A strict-correlation bound on the ground state of two electrons hopping on 9 sites of a simple cubic lattice

A finite lattice model has two spin-½ electrons, at most two per site. The sites are A (0,0,0), B (1,1,0), C (0,0,1), D (1,0,1), E (0,1,1), F (1,1,1), G (0,0,2), H (1,0,2), J (0,1,2). The softened Coulomb pair energy 120/(r + 2) is rounded to w = 40, 35, 32, 30, 28, 27 at squared distances r² = 1, 2, 3, 4, 5, 6. A pair on one site has w = 60. With n_i counting the particles on site i, the Hamiltonian is Ĥ = T + W, where W is the total repulsion and T hops with amplitude −t = −5 along the bonds AC, BF, CD, CE, CG, DF, DH, EF, EJ, GH, GJ. E₀ is its lowest eigenvalue.

Bounds are rounded outwards (lower ones down, upper ones up). Gaps come from the printed numbers.

The pair energies are
   A  B  C  D  E  F  G  H  J
A 60 35 40 35 35 32 30 28 28
B    60 32 35 35 40 27 28 28
C       60 40 40 35 40 35 35
D          60 35 40 35 40 32
E             60 40 35 32 40
F                60 32 35 35
G                   60 40 40
H                      60 35
J                         60

Upper bounds. Without hopping, the best configuration (list of occupied sites) is BG, with repulsion 27, so E₀ ≤ 27. A trial vector from diagonalizing 81 states of least |S_z| gives E₀ ≤ 9.81, with ⟨n⟩ = A 0.08, B 0.13, C 0.31, D 0.26, E 0.26, F 0.28, G 0.31, H 0.19, J 0.19 (rounding makes them total 2.01). Gaps are relative to the 17.19 that hopping gains.

Lower bounds. For any potential u, Ĥ = (T + Σ u_i n_i) + (W − Σ u_i n_i). The first part describes free fermions, and is at least the sum of its lowest filled levels, which are rounded down here. The second is classical, and is at least its minimum over the 45 configurations.
1. Take u = 0. The filled levels sum to −2·13.84 = −27.68. The classical minimum is 27, at BG. So E₀ ≥ −0.68 (gap 61%).
2. Take the mean field of the trial occupations, Σ_{j≠i} w_ij ⟨n_j⟩ + 30⟨n_i⟩, rounded and shifted: u = (1, 0, 8, 7, 7, 6, 5, 5, 5). The filled levels sum to −2·7.82 = −15.64. The classical minimum is 32 − 12 = 20, at DJ (tied with EH). So E₀ ≥ 4.36 (gap 32%).
3. Maximize over u, which is Kohn–Sham theory with the strictly correlated functional, and round: u = (3, 0, 9, 7, 7, 5, 6, 4, 4). The filled levels sum to −2·7.74 = −15.48. The classical minimum is 30 − 9 = 21, at AG (tied with AH, AJ, BG, CF, DE, DJ, EH and FG). So E₀ ≥ 5.52 (gap 25%).

Before u is rounded, mixtures of the free ground states and of the classical minima share one density, A 0.06, B 0.15, C 0.28, D 0.27, E 0.27, F 0.33, G 0.25, H 0.19, J 0.19 (uncertified; rounding makes them total 1.99). The determinant of the filled levels is itself a trial state, with energy at most 12.2. The gap of 4.29 has two sources: the trial vector lies 1.33 above step 3's sum of levels and 2.96 above its classical minimum. Eight of the vector's likeliest configurations are
configuration | repulsion W | Σu | W − Σu above its minimum | probability
FG | 32 | 11 | 0 | 0.082
CF | 35 | 14 | 0 | 0.064
DE | 35 | 14 | 0 | 0.051
DG | 35 | 13 | 1 | 0.050
EG | 35 | 13 | 1 | 0.050
DJ | 32 | 11 | 0 | 0.046
EH | 32 | 11 | 0 | 0.046
BG | 27 | 6 | 0 | 0.043

Changing the hopping, with u optimized anew and each gap relative to that hopping's gain:
t | E₀ ≥, with u = 0 | E₀ ≥, best u | E₀ ≤ | gap
1 | 21.4 | 25.10 | 25.64 | 40%
2 | 15.9 | 20.93 | 23.13 | 57%
5 | −0.7 | 5.52 | 9.81 | 25%
8 | −17.3 | −10.62 | −5.92 | 14%
20 | −83.7 | −76.61 | −71.27 | 5.4%
80 | −415.7 | −408.43 | −402.63 | 1.3%